Two-sided bounds for a Dirac particle in the Pöschl–Teller well

In the continuum in three dimensions (ħ = c = 1, unit mass), the radial Dirac equations are G′ + κG/r = (1 + E − V)F and F′ − κF/r = (1 − E + V)G, with V = −0.4 sech²(0.1r). Bound the lowest level above −1 for κ = −3 (3d5/2), κ = 2 (3d3/2) and κ = −4 (4f7/2). Errors are relative to the binding energy 1 − E.

Bounds are rounded outwards (lower ones down, upper ones up). Errors come from the printed numbers.

Eliminating F shows that Q = ∫[(G′ + κG/r)²/(1 + E − V) + (1 − E + V)G²] dr vanishes on an eigenfunction. Its denominator is positive for E > −1, as V ≤ 0. Completing the square with any guess y(r) for −F/G gives Q ≥ ∫(1 + y²)(L − E)G² dr, where L = V + (1 − y² + y′ − 2κy/r)/(1 + y²). So E ≥ inf L. Since Q falls as E rises, any G with Q < 0 at a trial energy under 1 puts a level below it (Talman's minimax). Averages are taken in G². From a simple start, and with coefficients from convex optimization, each step adds the term that does best and can be rounded and proved in interval arithmetic, with near ties going to the shorter formula. A few of the others, picked by rank, are compared with it, using unrounded and uncertified optima. The tables give L at a few radii, the lower bound's error, and the time to round and prove it. Errors are measured from the middle of a validated node count's interval.

Take κ = −3 (3d5/2).
1. With y = 0.2, L = V + (0.96 + 1.2/r)/1.04 ≥ 0.83, tightest at r ≈ 6.1.
2. Adding r/(400 + r²) removes 92% of the error. That gain would be 96% as large with r e^(−0.05r) and 20% with r/(1 + r). With y = 0.024 + 12.7r/(400 + r²), y′ + 6y/r = 0.144/r + 63.5(560 + r²)/(400 + r²)² and L ≥ 0.8539, tightest at r ≈ 5.9.
3. Adding r/√(400 + r²) removes 96% of the error. That gain would be 96% as large with e^(−0.05r) and 24% with r/(1 + r²). With y = 0.0013 + 19r/(400 + r²) − 0.22575r/√(400 + r²), y′ + 6y/r = 0.0078/r + 95(560 + r²)/(400 + r²)² − 0.4515(1400 + 3r²)/(400 + r²)^(3/2) and L ≥ 0.85587, tightest at r ≈ 4.9 and 9.5.
4. Adding r e^(−0.5r) removes 62% of the error. That gain would be 90% as large with r/√(100 + r²) and 27% with 1/(5 + r). With y = 0.017 + 16.24r/(400 + r²) − 0.13442r/√(400 + r²) − 0.01293r e^(−0.5r), y′ + 6y/r = 0.102/r + 81.2(560 + r²)/(400 + r²)² − 0.26884(1400 + 3r²)/(400 + r²)^(3/2) + 0.006465(r − 14)e^(−0.5r) and L ≥ 0.855923, tightest at r ≈ 4.1, 6.9 and 11.
A node count gives 0.8559553 < E < 0.8559554.
step | L(3) | L(5) | L(7) | L(9.5) | L(10) | error | time
1 | 0.942 | 0.839 | 0.834 | 0.863 | 0.870 | 18% | 20 ms
2 | 0.8673 | 0.8546 | 0.8546 | 0.8572 | 0.8575 | 1.4% | 0.1 s
3 | 0.856264 | 0.855871 | 0.855922 | 0.855870 | 0.855880 | 0.059% | 0.2 s
4 | 0.856203 | 0.855934 | 0.855924 | 0.855931 | 0.855927 | 0.022% | 0.4 s
G = r³ e^(−0.47r) has ⟨V⟩ ≈ −0.244164 and ⟨0.47²/(1.861 − V)⟩ ≈ 0.105067, whose sum is below −0.139, so E ≤ 0.861 (3.5%). G = r³ e^(−0.814√(r² + 100)) has ⟨V⟩ ≈ −0.25013637 and ⟨(0.814r/√(100 + r²))²/(1.855977 − V)⟩ ≈ 0.10611321, whose sum is below −0.144023, so E ≤ 0.855977 (0.015%). The Schrödinger equation gives about 0.85997, rest mass included, which these bounds exclude even without the node count.

Take κ = 2 (3d3/2).
1. With y = −2.24/r + 0.2, y′ − 4y/r = 11.2/r² − 0.8/r and L ≥ 0.828, tightest at r ≈ 6.4.
2. Adding r e^(−0.05r) removes 99% of the error. That gain would be 98% as large with r/(400 + r²). With y = −2.144/r − 0.06 + 0.05122r e^(−0.05r), y′ − 4y/r = 10.72/r² + 0.24/r − 0.002561(60 + r)e^(−0.05r) and L ≥ 0.85105, tightest at r ≈ 6.6.
3. Adding 1/(5 + r) removes 77% of the error. That gain would be 71% as large with r/(10 + r). With y = −2.2209/r − 0.21 + 0.06513r e^(−0.05r) + 1.1115/(5 + r), y′ − 4y/r = 11.1045/r² + 0.84/r − 0.0032565(60 + r)e^(−0.05r) − 5.5575(4 + r)/(r(5 + r)²) and L ≥ 0.851259, tightest at r ≈ 3.4 and 6.5.
A node count gives 0.8513225 < E < 0.8513226.
step | L(3) | L(4.8) | L(6.8) | L(9.3) | L(10) | error | time
1 | 0.927 | 0.845 | 0.830 | 0.854 | 0.863 | 16% | 60 ms
2 | 0.85116 | 0.85127 | 0.85106 | 0.85163 | 0.85182 | 0.18% | 0.2 s
3 | 0.851284 | 0.851305 | 0.851263 | 0.851419 | 0.851442 | 0.043% | 0.4 s
G = r³ e^(−0.47r) has ⟨V⟩ ≈ −0.244164 and ⟨(5/r − 0.47)²/(1.8565 − V)⟩ ≈ 0.100584, whose sum is below −0.1435, so E ≤ 0.8565 (3.5%). G = r³ e^(−0.823√(r² + 100)) has ⟨V⟩ ≈ −0.25149937 and ⟨(5/r − 0.823r/√(100 + r²))²/(1.851344 − V)⟩ ≈ 0.10284245, whose sum is below −0.148656, so E ≤ 0.851344 (0.014%).

Take κ = −4 (4f7/2).
1. With y = 0.23, L = V + (0.9471 + 1.84/r)/1.0529 ≥ 0.8938, tightest at r ≈ 7.6.
2. Adding r e^(−0.05r) removes 83% of the error. That gain would be 98% as large with r/(400 + r²). With y = 0.01 + 0.0405r e^(−0.05r), y′ + 8y/r = 0.08/r + 0.002025(180 − r)e^(−0.05r) and L ≥ 0.9091, tightest at r ≈ 7.1 and 24.
3. Adding r e^(−0.5r) removes 46% of the error. That gain would be 91% as large with r/(20 + r). With y = 0.06 + 0.0334r e^(−0.05r) − 0.067r e^(−0.5r), y′ + 8y/r = 0.48/r + 0.00167(180 − r)e^(−0.05r) + 0.0335(r − 18)e^(−0.5r) and L ≥ 0.9105, tightest at r ≈ 8.1 and 25.
A node count gives 0.9121498 < E < 0.9121499.
step | L(4) | L(6.3) | L(8.6) | L(11) | L(20) | error | time
1 | 0.9941 | 0.9015 | 0.8966 | 0.9147 | 0.9586 | 21% | 30 ms
2 | 0.9234 | 0.9098 | 0.9105 | 0.9143 | 0.9110 | 3.5% | 0.1 s
3 | 0.9149 | 0.9121 | 0.9107 | 0.9130 | 0.9127 | 1.9% | 0.2 s
G = r⁴ e^(−0.49r) has ⟨V⟩ ≈ −0.198773 and ⟨0.49²/(1.915 − V)⟩ ≈ 0.113730, whose sum is below −0.085, so E ≤ 0.915 (3.2%). G = r⁴ e^(−0.692√(r² + 64)) has ⟨V⟩ ≈ −0.20724433 and ⟨(0.692r/√(64 + r²))²/(1.912162 − V)⟩ ≈ 0.11940623, whose sum is below −0.087838, so E ≤ 0.912162 (0.014%).

Without the node counts, the best bounds above put E(2) − E(−3) between −0.00472 and −0.00457, which fixes the sign of this spin–orbit splitting, and E(−4) − E(2) between 0.0591 and 0.0610.